Is the ground state in a magnetic field rotationally symmetric?

(a) A particle in the plane has H = −∇² − BL + B²r²/4 + v, with L its angular momentum, B = 1 and v = r⁴/2 + 16/r². Let E(m) be its lowest energy with L = m. Without a field the ground state has m = 0. Prove or refute that it still has.
(b) As in (a), with v = r⁴ + 16/r².

Bounds are rounded outwards (lower ones down, upper ones up). Differences and percentages come from the rounded numbers as printed.

(a) For ψ = rᵐe^(imθ)f(r) with m ≥ 0, f is a radial function in 2m + 2 dimensions with V = v + B²r²/4 − mB, and E(−m) = E(m) + 2mB.

For m = 1, V = r⁴/2 + r²/4 − 1 + 16/r². Take f = φ = r^(7/2) e^(−r²), so that f′/φ = 7/(2r) − 2r. Averaging over the normalized φ², ⟨rⁿ⁺²⟩/⟨rⁿ⟩ = (n + 11)/4, so ⟨1/r²⟩ = 4/9, ⟨r²⟩ = 11/4 and ⟨r⁴⟩ = 143/16. Then
  kinetic = ⟨4r² − 14 + 49/(4r²)⟩ = 11 − 14 + 49/9 = 22/9
  potential = ⟨r⁴/2 + r²/4 − 1 + 16/r²⟩ = 143/32 + 11/16 − 1 + 64/9 = 3245/288
and E(1) ≤ 22/9 + 3245/288 = 3949/288 < 13.72.

For m = 0, V = r⁴/2 + r²/4 + 16/r². For real W(r), integrating ‖ψ′ + Wψ‖² by parts gives H = A†A + U, with A = d/dr + W and U = V + div W − W², where div W = W′ + W/r (it is enough to treat ψ that vanish near r = 0). As A†A ≥ 0, E(0) ≥ inf U, and a number lies under U if the difference can be written with no negative term. With W = br + a, U = r⁴/2 + (1/4 − b²)r² − 2abr + 2b − a² + a/r + 16/r², and inf U is largest near a = −5.69 and b = 3.81. For W = 15r/4 − 45/8,
  div W = 15/2 − 45/(8r) and W² = 225r²/16 − 675r/16 + 2025/64
  U = r⁴/2 − 221r²/16 + 675r/16 − 1545/64 − 45/(8r) + 16/r²
  r²(U − 83/6) = r⁶/2 − 221r⁴/16 + 675r³/16 − 7291r²/192 − 45r/8 + 16 = (r − 4/3)²[r(r − 7/3)²(r/2 + 11/3) + (467/144)(r − 8/5)² + 367r/720 + 9923/25920] + (17/225)(r − 49/18)² ≥ 0
so E(0) ≥ 83/6 > 13.83.

So the claim is false. Uncertified, the levels for m = 0 to 3 are 14.242, 13.683, 13.953 and 14.919. The proved E(0) − E(1) ≥ 13.83 − 13.72 = 0.11 is 20% of the numerical difference.

(b) For m = 1, V = r⁴ + r²/4 − 1 + 16/r². Take f = φ = r^(9/2) e^(−3r²/2), so that f′/φ = 9/(2r) − 3r. Averaging over the normalized φ², ⟨rⁿ⁺²⟩/⟨rⁿ⟩ = (n + 13)/6, so ⟨1/r²⟩ = 6/11, ⟨r²⟩ = 13/6 and ⟨r⁴⟩ = 65/12. Then
  kinetic = ⟨9r² − 27 + 81/(4r²)⟩ = 39/2 − 27 + 243/22 = 39/11
  potential = ⟨r⁴ + r²/4 − 1 + 16/r²⟩ = 65/12 + 13/24 − 1 + 96/11 = 3613/264
and E(1) ≤ 39/11 + 3613/264 = 4549/264 < 17.232.

For m = 0, V = r⁴ + r²/4 + 16/r². With W = br + a, U = r⁴ + (1/4 − b²)r² − 2abr + 2b − a² + a/r + 16/r², and inf U is largest near a = −6.40 and b = 4.78. For W = 29r/6 − 13/2,
  div W = 29/3 − 13/(2r) and W² = 841r²/36 − 377r/6 + 169/4
  U = r⁴ − 208r²/9 + 377r/6 − 391/12 − 13/(2r) + 16/r²
  r²(U − 432/25) = r⁶ − 208r⁴/9 + 377r³/6 − 14959r²/300 − 13r/2 + 16 = (r − 7/6)²[r(r − 2)²(r + 19/3) + (83/36)(r − 544/249)² + 50887/99600] + (1/8)(r − 8/5)² + r/97200 + 1421/233280 ≥ 0
so E(0) ≥ 432/25 = 17.28.

So the claim is false. Uncertified, the levels for m = 0 to 3 are 17.6257, 17.1766, 17.7602 and 19.2142. The proved E(0) − E(1) ≥ 17.28 − 17.232 = 0.048 is 11% of the numerical difference.